18 particles with the Coulomb repulsion 1/r in a periodic 2D cell

18 identical classical particles lie in a periodic cell of area 18, which is a rhombus with cos γ = 1/4. They and their images interact by v(r) = 1/r, in a uniform neutralizing background. Enclose e₀, the least value of the energy per particle e.

Bounds, including those on the frustration, are rounded outwards (lower ones down, upper ones up) after allowing for numerical error, which can move even a round value. Gaps come from the printed bounds.

The edges are 4.312, 4.312, and the wave exp(2πik·x) with indices (n₁ n₂) has k² = q/34.857, where q = 2n₁² + 2n₂² − n₁n₂. Take Ewald's split v = s + w with s = erfc(√π r)/r, and let a hat denote the Fourier transform. Then e = b + ½ Σ s(r) + ½ Σ m ŵ(k). The first sum is over a particle's partners and images, averaged over particles, and the second over k ≠ 0, with m = |Σ exp(2πik·x)|²/324. The constant is b = [−ŝ(0) − w(0)]/2 = −2. Both sums are nonnegative, so e₀ ≥ −2.0001.

A Bravais lattice fits if its reciprocal basis has integer indices with determinant ±18. The best found are:
basis | q | first three r (partners) | ½ Σ s | ½ Σ m ŵ | e, at most
(4 2) (3 −3) | 32, 45 | 0.958 (2), 1.136 (2), 1.161 (2) | 0.02402 | 0.02402 | −1.9519
(4 2) (1 −4) | 32, 38 | 0.958 (2), 1.044 (2), 1.397 (2) | 0.0261 | 0.0261 | −1.9478
(1 4) (5 2) | 30, 48 | 0.928 (2), 1.173 (4), 1.76 (4) | 0.0272 | 0.0272 | −1.9456
(3 3) (2 −4) | 27, 48 | 0.88 (2), 1.173 (2), 1.279 (2) | 0.0350 | 0.0350 | −1.9300
None of 304 numerical descents beats the first.

Following Delsarte and Yudin, move a function g(x) = Σ g_k cos(2πk·x)/18 from the first sum to the second. Both stay nonnegative if g lies below s summed over images and g_k ≥ −ŵ(k), and the bound rises by [g₀ − g(0)]/2. Linear programs find g, and Taylor bounds on boxes prove the inequality. Gaps are relative to the 0.0481 between b and the upper bound. Unused waves have g_k = 0, so their ½ Σ m ŵ is dropped, which is listed for the best trial on the same scale. The relaxed (dual) optimum can give an unused wave an impossible m ≤ −0.002, and the first with k² < 5.5 is named.
q up to | waves | lower bound | gap | dropped | violated | seconds
8 | 16 | −1.9972 | 94% | 50% | m(2 −1) = −0.44 | 0.1
23 | 40 | −1.9812 | 61% | 50% | m(3 3) = −0.41 | 0.2
38 | 66 | −1.9675 | 32% | 15% | m(4 −2) = −0.0026 | 0.2
75 | 124 | −1.9589 | 15% | under 0.1% | m(6 −1) = −0.055 | 0.3
113 | 184 | −1.9580 | 13% | under 0.1% | m(8 1) = −0.020 | 1.0
173 | 284 | −1.9579 | 12% | under 0.1% | m(7 −5) = −0.11 | 1.1
So −1.9579 ≤ e₀ ≤ −1.9519.

Some waves of the best certificate, with m averaged over those related by symmetry (uncertified; 0 means zero within the solvers' tolerance):
indices | number | q | k | ŵ | ŵ + g_k | m, relaxed | m, trial
(1 0) | 4 | 2 | 0.240 | 2.29 | 2.31 | 0 | 0
(1 1) | 2 | 3 | 0.293 | 1.58 | 1.59 | 0 | 0
(1 −1) | 2 | 5 | 0.379 | 0.904 | 0.905 | 0 | 0
(2 −2) | 2 | 20 | 0.757 | 0.0760 | 0.0508 | 0 | 0
(3 2) | 4 | 20 | 0.757 | 0.0760 | 0.0485 | 0 | 0
(3 −1) | 4 | 23 | 0.812 | 0.0514 | 0.0275 | 0 | 0
(3 3) | 2 | 27 | 0.880 | 0.0311 | 0.00797 | 0 | 0
(4 1) | 4 | 30 | 0.928 | 0.0216 | 0.0025 | 0 | 0
(3 −2) | 4 | 32 | 0.958 | 0.0170 | 0.00030 | 0 | 0
(4 0) | 4 | 32 | 0.958 | 0.0170 | 0 | 0.14 | 0
(4 2) | 4 | 32 | 0.958 | 0.0170 | 5.6×10⁻⁵ | 0 | 0.50
(4 −1) | 4 | 38 | 1.044 | 0.00849 | 0 | 0.40 | 0
(4 3) | 4 | 38 | 1.044 | 0.00849 | 0 | 0.37 | 0
(3 −3) | 2 | 45 | 1.136 | 0.00387 | 0 | 0.13 | 1
(5 1) | 4 | 47 | 1.161 | 0.00311 | 0 | 0.10 | 0.50
(4 −2) | 4 | 48 | 1.173 | 0.00278 | 0 | 0.10 | 0
(4 4) | 2 | 48 | 1.173 | 0.00278 | 0 | 0.27 | 0
(5 2) | 4 | 48 | 1.173 | 0.00278 | 0 | 0.016 | 0
(5 0) | 4 | 50 | 1.198 | 0.00224 | 0 | 0.25 | 0
(5 3) | 4 | 53 | 1.233 | 0.00162 | 0.0014 | 0 | 0
(7 −1) | 4 | 107 | 1.752 | 6.42×10⁻⁶ | 0.00045 | 0 | 0.50
Over all waves, and from unrounded values, the trial's ½ Σ (ŵ + g_k) m is 8% of the gap, with 8% from (7 −1), and its pairs' s − g is the rest.

The infinite triangular crystal has e = −1.96052. This cell provably frustrates it, by between 0.0026 and 0.0087 per particle.